A stack of three layers of electrons

Fermions with the Coulomb interaction fill parallel planes, each with density 1/(πr_s²) and a neutralizing background in that plane, with no tunnelling. In Hartree units, we bound the ground-state energy per particle, ε, for d = 10, 20 and 50.

Layer | Height z | Charge | r_s | Flavours | Principal masses
1 | 0 | −1 | 30 | 2 | 0.5, 2
2 | d | −1 | 30 | 6 | 1
3 | 2d | −1 | 15 | 6 | 5, 10

Bounds on ε are rounded outwards (lower ones down, upper ones up). Gaps and the trial's gain come from the printed numbers.

A layer with ν flavours has kinetic energy at least t = 1/(ν m r_s²), and its Fermi sea has the exchange energy −8/(3π√ν r_s), with m the masses' geometric mean and exchange reduced by the ellipse. From above, each layer is independently a sea, a polarized sea or a crystal (a polarized determinant of Gaussians on a triangular lattice). Let x be its share of the particles.

Layer | Share x | t | Exchange | Best state | Kinetic | Potential
1 | 1/6 | 0.0005556 | −0.0194 | crystal | 0.00329 | −0.03377
2 | 1/6 | 0.0001852 | −0.0116 | crystal | 0.00308 | −0.03426
3 | 4/6 | 0.0001048 | −0.0229 | crystal | 0.00300 | −0.07064
So Σxt = 0.000193 and ε ≤ −0.0553.

From below (Onsager, Lieb–Narnhofer), smear each charge of layer i, and its background, over a ball of radius Rᵢ, and let zᵢⱼ be the layers' distances. By Newton's theorem that can only lower repulsion. The smeared energy is positive, once the self-energies 3x/(5R) are added. A sheet's potential is −2πn|z|, so unsmearing the backgrounds costs xᵢ⟨|zᵢⱼ + h − h′| − zᵢⱼ⟩/r_s,j² for each ordered pair of layers, h and h′ being heights in their balls. Within a layer that's 18xR/(35r_s²). For hollow shells 3/5 and 18/35 become 1/2 and 2/3.

d = 10 | 1 | 2 | 3
R | 20.2 | 16 | 14.9
R/r_s | 0.67 | 0.53 | 0.99
self-energy | 0.004950 | 0.006250 | 0.026846
own background | 0.001924 | 0.001524 | 0.022705
The overlap 2–3 (16 + 14.9 > 10) costs 0.002308, 1–2 (20.2 + 16 > 10) costs 0.000922 and 1–3 (20.2 + 14.9 > 20) costs 0.000349. So ε ≥ 0.000193 − 0.038046 − 0.026153 − 0.003579, which certifies −0.0676.

d = 20 | 1 | 2 | 3
R | 26.8 | 21.1 | 15.8
R/r_s | 0.89 | 0.70 | 1.1
self-energy | 0.003731 | 0.004739 | 0.025316
own background | 0.002552 | 0.002010 | 0.024076
The overlap 2–3 (21.1 + 15.8 > 20) costs 0.000488 and 1–2 (26.8 + 21.1 > 20) costs 0.000469. The remaining overlap 1–3 costs less than 0.000001. So ε ≥ 0.000193 − 0.033786 − 0.028638 − 0.000958, which certifies −0.0632.

d = 50 | 1 | 2 | 3
R | 32.1 | 32.1 | 16.2
R/r_s | 1.1 | 1.1 | 1.1
self-energy | 0.003115 | 0.003115 | 0.024691
own background | 0.003057 | 0.003057 | 0.024686
The overlap 1–2 (32.1 + 32.1 > 50) costs 0.000006. So ε ≥ 0.000193 − 0.030921 − 0.030800 − 0.000006, which certifies −0.0616.

ε ≥ | d = 10 | d = 20 | d = 50
equal shells | −0.0711 (R = 12.6) | −0.0671 (R = 14.2) | −0.0665 (R = 15)
unequal shells | −0.0705 | −0.0658 | −0.0640
unequal balls | −0.0676 | −0.0632 | −0.0616
best gap/0.0555, the trial's gain over Σxt | 22% | 14% | 11%